Building the Kantorovich potential of three electrons on 8 sites of a simple cubic lattice

A finite lattice model has three electrons, at most one per site. The sites are A (1,1,0), B (0,0,1), C (1,0,1), D (2,0,1), E (3,0,1), F (1,1,1), G (2,2,1), H (2,0,2). The Coulomb pair energy 36/r is rounded to w = 36, 25, 21, 18, 16, 15, 13, 12 at squared distances r² = 1, 2, 3, 4, 5, 6, 8, 9. The mean occupations are ρ = A 0.3, B 0.2, C 0.6, D 0.6, E 0.2, F 0.6, G 0.2, H 0.3. A plan is a mixture of configurations (lists of occupied sites) with these means, and V is the least mean repulsion of any plan. No quantum state with these occupations has less.

The pair energies are
   B  C  D  E  F  G  H
A 21 25 21 15 36 21 15
B    36 18 12 25 13 16
C       36 18 36 16 25
D          36 25 18 36
E             16 16 25
F                25 21
G                   16

Given any potential u on the sites, call a configuration's repulsion minus its sum of u its net energy. If c is the lowest of the 56 net energies, averaging gives V ≥ c + Σ u_i ρ_i. Start from u = 0. The lowest configuration is BEG, so V ≥ c = 12 + 13 + 16 = 41.

If every lowest configuration has at most k electrons in a set S, but ρ(S) > k, raising u on S by δ gains δ(ρ(S) − k), until a fuller configuration ties. Each step scans many sets for an S with a large gain. It lists the configurations that are lowest, then one that ties with them soonest and its present net energy.
1. S = ACDF has ρ = 2.1 but gets none from BEG. ABE has 1 there, at 48, so δ = 7. Now u = (7, 0, 7, 7, 0, 7, 0, 0), c = 41, V ≥ 55.7.
2. S = ACDFH has ρ = 2.4 but gets at most 1 from ABE, BEG. ACE has 2 there, at 58 − 7 − 7 = 44, so δ = 3. Now u = (10, 0, 10, 10, 0, 10, 0, 3), c = 38, V ≥ 59.9.
3. S = CDF has ρ = 1.8 but gets at most 1 from ABE, ACE. BDF has 2 there, at 68 − 10 − 10 = 48, so δ = 10. Now u = (10, 0, 20, 20, 0, 20, 0, 3), c = 28, V ≥ 67.9.
4. S = ACDFH has ρ = 2.4 but gets 2 from ACE, BDF, DFG. ACD has 3 there, at 82 − 10 − 20 − 20 = 32, so δ = 4. Now u = (14, 0, 24, 24, 0, 24, 0, 7), c = 20, V ≥ 69.5.
5. S = DEH has ρ = 1.1 but gets 1 from ACD, ACE, ACH, ADF, BDF, DFG. ADH has 2 there, at 72 − 14 − 24 − 7 = 27, so δ = 7. Now u = (14, 0, 24, 31, 7, 24, 0, 14), c = 13, V ≥ 70.2.
6. S = CF has ρ = 1.2 but gets at most 1 from ACD, ACE, ACH, ADF, ADH, BDF, DFG, DFH. CEF has 2 there, at 70 − 24 − 7 − 24 = 15, so δ = 2. Now u = (14, 0, 26, 31, 7, 26, 0, 14), c = 11, V ≥ 70.6.
7. S = BCDEGH has ρ = 2.1 but gets at most 2 from ACD, ACE, ACH, ADF, BDF, CEF, DFG, DFH. CDG has 3 there, at 70 − 26 − 31 = 13, so δ = 2. Now u = (14, 2, 28, 33, 9, 26, 2, 16), c = 7, V ≥ 70.8.

The lowest configurations can now be mixed into ρ, and such a plan attains the bound:
probability | configuration | repulsion | sum of u
0.2 | ACH | 25 + 15 + 25 = 65 | 58
0.2 | BDF | 18 + 25 + 25 = 68 | 61
0.2 | CEF | 18 + 36 + 16 = 70 | 63
0.1 | ACD | 25 + 21 + 36 = 82 | 75
0.1 | CDG | 36 + 16 + 18 = 70 | 63
0.1 | DFG | 25 + 18 + 25 = 68 | 61
0.1 | DFH | 25 + 36 + 21 = 82 | 75
Hence V = 0.2·65 + 0.2·68 + 0.2·70 + 0.1·82 + 0.1·70 + 0.1·68 + 0.1·82 = 70.8, which is 28.43 below the mean field, Σ_{i<j} w_ij ρ_i ρ_j = 99.23. Relative to that 28.43, the gap was 105% initially, 38% after step 2, 4.6% after step 4 and 0.70% after step 6.